Testing a 2-RDM bound against second-order perturbation theory: one C=C bond and one C–H σ bond of maleimide with its C4–H9 bond stretched to 1.75 Å

Maleimide (C₄H₃NO₂, SMILES O=C1C=CC(=O)N1, with its heavy atoms numbered from the left), with its C4–H9 bond stretched from 1.07 to 1.75 Å. Bond lengths in Å: C3–C4 1.33. We keep 6 electrons in 6 localized RHF/6-31G orbitals, and freeze the other 44. Filled in the mean field: 1 = σ(C3–C4), 2 = σ(C4–H9), 3 = π(C3–C4). Empty: 4 = σ*(C4–H9), 5 = π*(C3–C4), 6 = σ*(C3–C4).

H = Σ h_pq E_pq + ½ Σ (pq|rs)(E_pq E_rs − δ_qr E_ps), where E_pq = a_p†a_q + b_p†b_q, and a and b annihilate up and down electrons. Our bounds are for this finite model, defined by these rounded integrals, with h_pq = h_qp, (pq|rs) = (qp|rs) = (rs|pq) and all others zero. Repulsion integrals under 8 were replaced by their mean field. All energies are in millihartree.
h11 = −3381, h22 = −2389, h33 = −2485, h44 = −2050, h55 = −2274, h66 = −2057, h12 = −62, h14 = 10, h16 = 129, h24 = −425, h26 = 73, h35 = 163, h46 = 56
(11|11) = 760, (11|22) = 361, (11|33) = 503, (11|44) = 367, (11|55) = 520, (11|66) = 682, (22|22) = 523, (22|33) = 319, (22|44) = 519, (22|55) = 347, (22|66) = 366, (33|33) = 438, (33|44) = 315, (33|55) = 458, (33|66) = 488, (44|44) = 557, (44|55) = 345, (44|66) = 372, (55|55) = 501, (55|66) = 526, (66|66) = 666
(12|12) = 16, (13|13) = 60, (14|14) = 18, (15|15) = 26, (16|16) = 145, (23|23) = 14, (24|24) = 166, (25|25) = 21, (26|26) = 18, (34|34) = 10, (35|35) = 136, (36|36) = 26, (45|45) = 16, (46|46) = 19, (56|56) = 41
(11|12) = −10, (11|14) = −24, (11|24) = 122, (11|26) = −34, (22|12) = 21, (22|14) = 23, (22|16) = −68, (22|24) = 24, (22|26) = 8, (22|35) = −90, (33|14) = −11, (33|24) = 91, (33|26) = −16, (44|12) = 16, (44|14) = 21, (44|16) = −75, (44|24) = −9, (44|35) = −89, (55|14) = −8, (55|24) = 108, (55|26) = −14, (66|12) = −9, (66|14) = −20, (66|24) = 126, (66|26) = −25
(12|14) = 16, (12|16) = −18, (12|24) = 11, (12|26) = −8, (12|35) = −15, (12|46) = −11, (13|23) = 9, (13|25) = −18, (13|45) = −12, (13|56) = 45, (14|16) = −10, (14|26) = −8, (14|35) = −11, (14|46) = −13, (15|23) = −9, (15|25) = 8, (15|36) = 25, (16|24) = −41, (16|26) = −12, (16|35) = 107, (16|46) = −12, (23|25) = −16, (23|34) = 11, (23|45) = −14, (24|35) = −43, (25|34) = −13, (25|45) = 18, (25|56) = −13, (26|35) = −14, (26|46) = 16, (34|45) = −12, (35|46) = −12, (45|56) = −9

To see why a bound on the energy E of the lowest singlet is loose, we weaken the correlation. Let F = Σ ε_p n_p, where ε is the diagonal of the Fock matrix, and replace H by F + λ(H − F). Does the bound get the energy right to second order in λ, and which conditions make it do so? The variational 2-RDM (two-electron reduced density matrix) lower bound, or bootstrap, is a semidefinite program. Its unknowns are the one- and two-body moments (expectation values), and it minimizes ⟨H⟩ under conditions that the true state meets. The moments that it finds, the minimizer, need not be those of any state. They can be taken real, and averaged over spin rotations and the changes of orbitals' signs that leave H unchanged. We start with the sum rules ⟨N⟩ = 6, ⟨E_pq N⟩ = 6⟨E_pq⟩ and ⟨S²⟩ = 0, and with ⟨O†O⟩ ≥ 0 for every O that removes two electrons (the P condition), adds two (Q) or moves one (G). At each step we try further conditions, shortlist them by their results, and from that list keep the cheapest that gains at least three quarters as much as the best, as λ → 0 when we aim at weak coupling and otherwise at λ = 1.

For orbital 1, say, α1 = a1†a1, β1 = b1†b1, α1′ = 1 − α1, n1 = E11, m1 = 2 − n1, S1 is its spin, and z1, s1 and d1 project on zero, single and double occupation. A configuration lists the number of electrons in each orbital. The upper bound comes from a trial state, here the lowest singlet eigenvector, at −10327.734. Its main configurations, with their weights rounded down, are 222000 91.3%, 202200 4.3%, 220020 2.4%, 121011 0.71%, 211110 0.51%, 022002 0.24%. Numbers are computed in floating point unless they are called proved. Proved bounds are rounded outwards. Unproved energies and gains can be off by 1 in their last digit, as we round them so that they add up. Working uses the printed numbers, an expectation value given without working uses the unrounded moments, and a 0 may be a small number rounded.

The ε_p = h_pp + Σ_i [2(pp|ii) − (pi|pi)], summed over filled i, are −969, −536, −477, 158, 193 and 826. The mean-field determinant has ⟨H⟩ = −10237.
Second-order perturbation theory lowers the energy by λ² times the sum over excitations of a squared matrix element divided by the rise in F. That is 166²/1388 ≈ 19.85 for 22→44, 4(25² − 25·107 + 107²)/2465 ≈ 15.25 for 13→56, 136²/1340 ≈ 13.80 for 33→55, 145²/3590 ≈ 5.86 for 11→66, 4(43² − (−43)·(−13) + 13²)/1364 ≈ 4.28 for 23→45, 4(8² − (−8)·(−41) + 41²)/2489 ≈ 2.28 for 12→46, 4·14²/2032 ≈ 0.39 for 23→56, 21²/1458 ≈ 0.30 for 22→55 and 1.41 for the rest, which add up to 63.42.

At λ = 1, ½ and ¼, the lowest singlet's energy less the determinant's, divided by λ², is −90.734, −73.509 and −67.906. The gaps that P, Q and G leave, divided by λ², are 5.901, 3.649 and 2.990. Their limit as λ → 0 comes from another semidefinite program, for the first- and second-order changes in the moments, and is 2.558. It isn't zero, so P, Q and G get even the second-order energy wrong.

Step 1. We aim at weak coupling, and look at λ = ¼, with the lowest eigenvector there as the trial state. We show a few of the moments, rounded, in units of 10⁻⁵. We mostly pick ones that differ a lot from the trial state's, or that a test below depends on.
moment | meaning | trial state | minimizer
m1n5 | holes in σ(C3–C4) times electrons in π*(C3–C4) | 46 | 70
m1n6 | holes in σ(C3–C4) times electrons in σ*(C3–C4) | 92 | 103
m2n5 | holes in σ(C4–H9) times electrons in π*(C3–C4) | 27 | 103
n4n5 | electrons in σ*(C4–H9) times electrons in π*(C3–C4) | 21 | 106
E42² | a pair from σ(C4–H9) to σ*(C4–H9) | −6718 | −6857
E23E54 | electrons from π(C3–C4) to σ(C4–H9) and from σ*(C4–H9) to π*(C3–C4) | 150 | 210
E51E63 | electrons from σ(C3–C4) to π*(C3–C4) and from π(C3–C4) to σ*(C3–C4) | 1064 | 886
Against the trial state, the minimizer changes the terms of H that move no electrons by +0.194. Among the others, it saves most on moving two electrons from σ(C3–C4) and π(C3–C4) to π*(C3–C4) and σ*(C3–C4) (−0.076), then a pair from σ(C4–H9) to σ*(C4–H9) (−0.057), then two electrons from σ(C4–H9) and π(C3–C4) to σ*(C4–H9) and π*(C3–C4) (−0.057).
With K = n4 + n5 + n6 electrons excited, ⟨K(K − 1)⟩/⟨K⟩ would be 1 for double excitations alone. It is 1.00 in the trial state and 1.47 in the minimizer, whose excitations come in larger bunches.

To leading order, a double excitation's probability is the square of its amplitude, the moment that moves two electrons from given filled to given empty spin orbitals. So the sum of those squares, divided by half the number of excited electrons, should be at most 1 to that order. It is 0.999 in the trial state and 1.079 in the minimizer, which gets more amplitude than it pays for in excited electrons.

To find the numbered tests, we scan thousands of simple inequalities at the minimizer, and pick a few that it breaks, favouring short ones with a large estimated gain.

(1) An odd number of electrons in σ(C3–C4), π*(C3–C4) and σ*(C3–C4) leaves a net spin. With Y = m1 − n5 − n6 + 1 and T = S1 + S5 + S6, Y + 2Tz is odd, so its square is at least 1, and averaging over rotations gives 3Y² + 4T² ≥ 3.
⟨Y²⟩ = ⟨1 + 3 m1 − n5 − n6 + 2 z1 + 2 d5 + 2 d6 − 2 m1n5 − 2 m1n6 + 2 n5n6⟩ = 99928
⟨T²⟩ = ⟨¾ s1 + ¾ s5 + ¾ s6 + 2 S1·S5 + 2 S1·S6 + 2 S5·S6⟩ = 37
⟨3Y² + 4T² − 3⟩ = 3(99928) + 4(37) − 300000 = −68, which is impossible. The trial state gives 27.8.

Erdahl's T2 condition is ⟨O†O + OO†⟩ ≥ 0 for any sum O of products of a creator followed by two annihilators. The three-body terms cancel.
(2) This tests the amplitude for moving two electrons from π(C3–C4) and σ*(C4–H9) to σ(C4–H9) and π*(C3–C4) with the T2 operators u = E54a2, v = E32a2 and w = E52a4, writing (u,v) for ⟨u†v + vu†⟩.
(u,u) = ⟨n4 − ½ m2n4 + ½ m2n5 − ½ n4n5 − 2 S4·S5⟩ = 262 − ½(507) + ½(103) − ½(106) − 2(−9) = 25
(v,v) = ⟨½ m3 + z2 − ½ m2m3⟩ = ½(234) + 124 − ½(77) = 202.5
(w,w) = ⟨n4 − ½ m2n4 + ½ m2n5 − ½ n4n5 − 2 S2·S5⟩ = 262 − ½(507) + ½(103) − ½(106) − 2(11) = −15, which is already impossible
(u,v) = ⟨½ E23E54⟩ = ½(210) = 105
(u,w) = ⟨−½ n4 + ¼ m2n4 − ¼ m2n5 + ¼ n4n5 − S2·S4 + S2·S5 + S4·S5⟩ = −½(262) + ¼(507) − ¼(103) + ¼(106) − (−12) + 11 + (−9) = 10.5
(v,w) = ⟨−½ E23E54 − ½ E53E24⟩ = −½(210) − ½(−184) = −13
For O = 2u − v − w, (O,O) = 4(25) + 202.5 + (−15) − 4(105) − 4(10.5) + 2(−13) = −200.5, which is impossible. The trial state gives 75.

T1 is like T2, but for products of three annihilators. T2′ extends T2 by letting each of its two squares add its own single annihilators, on any of the same orbitals, to O. Braces limit O to some orbitals. Three sets in braces give the orbitals for each of O's three factors. Doublet or quartet limits O to that spin. We can ask that a few orbitals have a positive reduced density matrix, with only the electron numbers and spins that the other orbitals can complete. Its higher moments are new unknowns, shared with any other condition on those orbitals.
A condition's cost is its number of Lagrange multipliers: one for an equation or inequality, and r(r + 1)/2 for each spin block with r rows, which makes 2034 for P, Q and G.
Several candidates are chosen in advance, with each factor on all the filled or all the empty orbitals. They include two blocks of T2′ that we already expect, together, to get the second order right. To search for good orbitals for another condition, we estimate the gains of many choices at the λ that we look at, solve with up to three of the most promising, and list the best at that λ. Other candidates may just take the orbitals of a numbered test. In all we solve with 20 conditions, and list 13.
condition | cost | gap/λ² at 1 | at ½ | at ¼ | as λ → 0
T2 on {3,5}†{2}{2,4} | 24 | 5.183 | 3.088 | 2.556 | 2.232
density matrix of {1,5,6} | 105 | 5.572 | 3.476 | 2.851 | 2.453
quartet T1 | 210 | 5.009 | 3.029 | 2.438 | 2.069
T1 on {1,2,3}{1,2,3}{4,5,6} | 423 | 3.027 | 1.080 | 0.688 | 0.536
T2 on {1,2,3}†{4,5,6}{4,5,6} | 423 | 5.901 | 3.649 | 2.990 | 2.558
T1 on {4,5}{1,2,5}{1,2,3,4} | 480 | 4.088 | 2.048 | 1.599 | 1.383
T2′ on {1,2,3,5}†{2,4}{2,5} | 819 | 4.309 | 2.317 | 1.851 | 1.641
T2′ on {1,2,3}†{4,5,6}{4,5,6} | 825 | 3.904 | 1.453 | 0.821 | 0.439
T2′ on {4,5,6}†{1,2,3}{1,2,3} | 825 | 3.629 | 1.411 | 0.824 | 0.479
T1 on {1,2,3,4,5} | 875 | 3.593 | 1.818 | 1.449 | 1.263
T2′ on {2,4,5}†{2,4}{2,3,5} | 981 | 4.189 | 2.170 | 1.755 | 1.535
T2′ on {1,2,3}†{4,5,6}{4,5,6} plus T2′ on {4,5,6}†{1,2,3}{1,2,3} | 1650 | 3.197 | 0.958 | 0.390 | 0.000
T2 on {4,5,6}†{1,2,3}{4,5,6} | 1863 | 3.092 | 1.432 | 1.052 | 0.880
The cheapest that gets the second order right, to these digits, is T2′ on {1,2,3}†{4,5,6}{4,5,6} plus T2′ on {4,5,6}†{1,2,3}{1,2,3}. We keep T1 on {1,2,3}{1,2,3}{4,5,6}.

Step 2. We aim at weak coupling, and look at λ = ¼, with the lowest eigenvector there as the trial state. The unit is now 10⁻⁶.
moment | meaning | trial state | minimizer
d4 | σ*(C4–H9) doubly occupied | 1138 | 1178
m1m2 | holes in σ(C3–C4) times holes in σ(C4–H9) | 61 | 324
m2n6 | holes in σ(C4–H9) times electrons in σ*(C3–C4) | 84 | 309
S5·S6 | spin correlation of π*(C3–C4) and σ*(C3–C4) | −101 | −129
E42² | a pair from σ(C4–H9) to σ*(C4–H9) | −67184 | −67823
⟨K(K − 1)⟩/⟨K⟩ is 1.16, against 1.00 in the trial state.

The ratio of squared amplitudes to excited pairs is now 1.006.

(3) This tests the amplitude for moving two electrons from σ(C4–H9) and π*(C3–C4) to π(C3–C4) and σ*(C3–C4) with the T2 operators u = b6†a5a6, v = b1†a1a5 and w = b2†a3a6.
(u,u) = ⟨α5α6β6′ + α5′α6′β6⟩ = ⟨½ n6 − d6 + ⅔ S5·S6⟩ = ½(728) − 135 + ⅔(−129) = 143
(v,v) = ⟨α1β1′α5 + α1′β1α5′⟩ = ⟨½ m1 − z1 + ⅔ S1·S5⟩ = ½(730) − 137 + ⅔(92) ≈ 289
(w,w) = ⟨β2′α3α6 + β2α3′α6′⟩ = ⟨½ m3 − ¼ m2m3 + ¼ m2n6 − ¼ m3n6 + ⅓ S2·S3 + ⅓ S2·S6 + ⅓ S3·S6⟩ = ½(2203) − ¼(340) + ¼(309) − ¼(494) + ⅓(−89) + ⅓(14) + ⅓(71) ≈ 969
(u,v) = ⟨a1†b6†b1a6⟩ = ⟨−⅔ S1·S6⟩ = −⅔(−317) ≈ 211
(u,w) = ⟨−a3†b6†b2a5⟩ = ⟨−⅙ E32E65 − ⅓ E62E35⟩ = −⅙(101) − ⅓(−285) ≈ 78
(v,w) = 0
For O = 11u − 8v − w, (O,O) = 121(143) + 64(289) + 969 − 176(211) − 22(78) + 16(0) = −2084, which is impossible. The trial state gives 1543.

(4) W = 8 S2·S4 + 5 S4·S5 vanishes unless σ*(C4–H9) has an unpaired electron. If only orbital 2 has one too, W ≥ −6, and if only 5 has, W ≥ −15/4. If both have, W is 13/4 in the quartet and −27/4 or ¼ in the doublets. So W ≥ −(27/4) s4.
⟨(27/4) s4 + 8 S2·S4 + 5 S4·S5⟩ = (27/4)(235) + 8(−157) + 5(−95) ≈ −145, which is impossible. The trial state gives 154. Mixing in 145/299 ≈ 48% of the trial state would repair it, so alone it can close at most that much of the gap.

We solve with 11 conditions, and list 9.
condition | cost | gap/λ² at 1 | at ½ | at ¼ | as λ → 0
(4) alone | 1 | 3.027 | 1.075 | 0.676 | 0.527
T2 on {1,2,6}†{1,6}{3,5} | 378 | 2.855 | 0.997 | 0.624 | 0.501
T1 on {1,2,3}{4,5,6}{4,5,6} | 423 | 2.699 | 0.890 | 0.518 | 0.380
density matrix of {1,2,4,6} | 860 | 1.991 | 0.492 | 0.200 | 0.105
T2 on {1,2,4,6}†{1,4}{1,2,6} | 1200 | 2.760 | 0.905 | 0.515 | 0.362
T1 on {2,6}{2,3,4,5}{1,3,4,5,6} | 1264 | 2.058 | 0.623 | 0.387 | 0.320
T2′ on {1,2,4,6}†{1,4}{2,4,6} | 1588 | 2.685 | 0.869 | 0.497 | 0.349
T2′ on {1,2,3}†{4,5,6}{4,5,6} plus T2′ on {4,5,6}†{1,2,3}{1,2,3} | 1650 | 2.383 | 0.602 | 0.205 | 0.000
T2 on {4,5,6}†{1,2,3}{4,5,6} | 1863 | 2.601 | 0.905 | 0.531 | 0.397
The cheapest that gets the second order right, to these digits, is T2′ on {1,2,3}†{4,5,6}{4,5,6} plus T2′ on {4,5,6}†{1,2,3}{1,2,3}. We keep the density matrix of {1,2,4,6}.

Step 3. We aim at full strength, and look at λ = 1. The unit is now 10⁻⁵.
moment | meaning | trial state | minimizer
m2 | holes in σ(C4–H9) | 9728 | 10142
n5 | electrons in π*(C3–C4) | 6545 | 6982
z1 | σ(C3–C4) empty | 304 | 363
S1·S5 | spin correlation of σ(C3–C4) and π*(C3–C4) | 188 | 245
E42E53 | electrons from σ(C4–H9) to σ*(C4–H9) and from π(C3–C4) to π*(C3–C4) | 7505 | 8601
Against the trial state, the minimizer changes the terms of H that move no electrons by +3.87. Among the others, it saves most on moving two electrons from σ(C4–H9) and π(C3–C4) to σ*(C4–H9) and π*(C3–C4) (−1.13), then a pair from σ(C3–C4) to σ*(C3–C4) (−1.13), then a pair from π(C3–C4) to π*(C3–C4) (−1.13).

(5) The spin of π*(C3–C4) can couple to σ(C3–C4) only while that holds one electron, and S1·S5 is −¾ in a singlet and ¼ in a triplet. So S1·S5 ≤ ¼ s1.
⟨¼ s1 − S1·S5⟩ = ¼(859) − 245 ≈ −30, which is impossible. The trial state gives 32.

We solve with 9 conditions, and list 7.
condition | cost | gap/λ² at 1 | at ½ | at ¼ | as λ → 0
(5) for every choice of orbitals | 30 | 1.973 | 0.492 | 0.200 | 0.105
T1 on {1,2,3}{4,5,6}{4,5,6} | 423 | 1.843 | 0.462 | 0.191 | 0.103
quartet T2 on {1,2,4,5,6} | 1275 | 1.727 | 0.468 | 0.195 | 0.104
T2 on {4,5,6}†{1,2,3}{4,5,6} | 1863 | 1.803 | 0.456 | 0.188 | 0.100
T2 on {1,2,3}†{1,2,3}{4,5,6} | 1863 | 1.840 | 0.464 | 0.190 | 0.099
all of T1 | 2695 | 1.018 | 0.257 | 0.097 | 0.048
quartet T2 on {1,2,3,4,5}†{1,3,4,5,6}{2,3,4,5,6} | 2850 | 1.184 | 0.297 | 0.117 | 0.059
We keep all of T1.

Step 4. We aim at full strength, and look at λ = 1. The unit is now 10⁻⁴.
moment | meaning | trial state | minimizer
m2m3 | holes in σ(C4–H9) times holes in π(C3–C4) | 118 | 91
m2n5 | holes in σ(C4–H9) times electrons in π*(C3–C4) | 125 | 98
n4n5 | electrons in σ*(C4–H9) times electrons in π*(C3–C4) | 119 | 91
E53² | a pair from π(C3–C4) to π*(C3–C4) | −3141 | −3205
E61E53 | electrons from σ(C3–C4) to σ*(C3–C4) and from π(C3–C4) to π*(C3–C4) | −1557 | −1603
Against the trial state, the minimizer changes the terms of H that move no electrons by +2.03. Among the others, it saves most on moving two electrons from σ(C3–C4) and π(C3–C4) to π*(C3–C4) and σ*(C3–C4) (−0.99), then a pair from π(C3–C4) to π*(C3–C4) (−0.87), then two electrons from σ(C4–H9) and π(C3–C4) to σ*(C4–H9) and π*(C3–C4) (−0.67).

We solve with 6 conditions, and list 5.
condition | cost | gap/λ² at 1 | at ½ | at ¼ | as λ → 0
T2′ on {4,5,6}†{1,2,3}{1,2,3} | 825 | 0.842 | 0.194 | 0.071 | 0.033
density matrix of {1,2,3,6} | 860 | 0.919 | 0.240 | 0.083 | 0.036
density matrices of {1,2,3,6} and {1,4,5,6} | 1720 | 0.878 | 0.230 | 0.077 | 0.032
T2 on {4,5,6}†{1,2,3}{4,5,6} | 1863 | 0.985 | 0.257 | 0.097 | 0.048
T2 on {1,2,3}†{1,2,3}{4,5,6} | 1863 | 0.985 | 0.257 | 0.097 | 0.048
The tightest as λ → 0 is the density matrices of {1,2,3,6} and {1,4,5,6}, but at λ = 1 it is T2′ on {4,5,6}†{1,2,3}{1,2,3}. We keep T2′ on {4,5,6}†{1,2,3}{1,2,3}.

At λ = 1 the gap is now 0.842, and the error in the second-order energy has gone from 2.558 to 0.033. Leaving out each addition in turn would lose 0.000, 0.172, 0.897 and 0.176 at λ = 1. For comparison, P, Q and G would leave 1.201 with all of T1 at a cost of 2695, or 0.207 with all of T2′ at a cost of 30201.

For the conditions that we kept, the Lagrange multipliers write H as a constant plus terms with nonnegative expectation values (a sum-of-squares certificate, too long to print). Rounding them and the trial state, checking in exact arithmetic and rounding the result outwards proves −10328.576 ≤ E ≤ −10327.733.
Evaluating the certificate in the trial state shows where the remaining gap is, rounded so as to add up: 0.045 in P, 0.049 in Q, 0.358 in G, 0.038 in the density matrix of {1,2,4,6}, 0.284 in all of T1 and 0.068 in T2′ on {4,5,6}†{1,2,3}{1,2,3}. The other condition has under 0.001.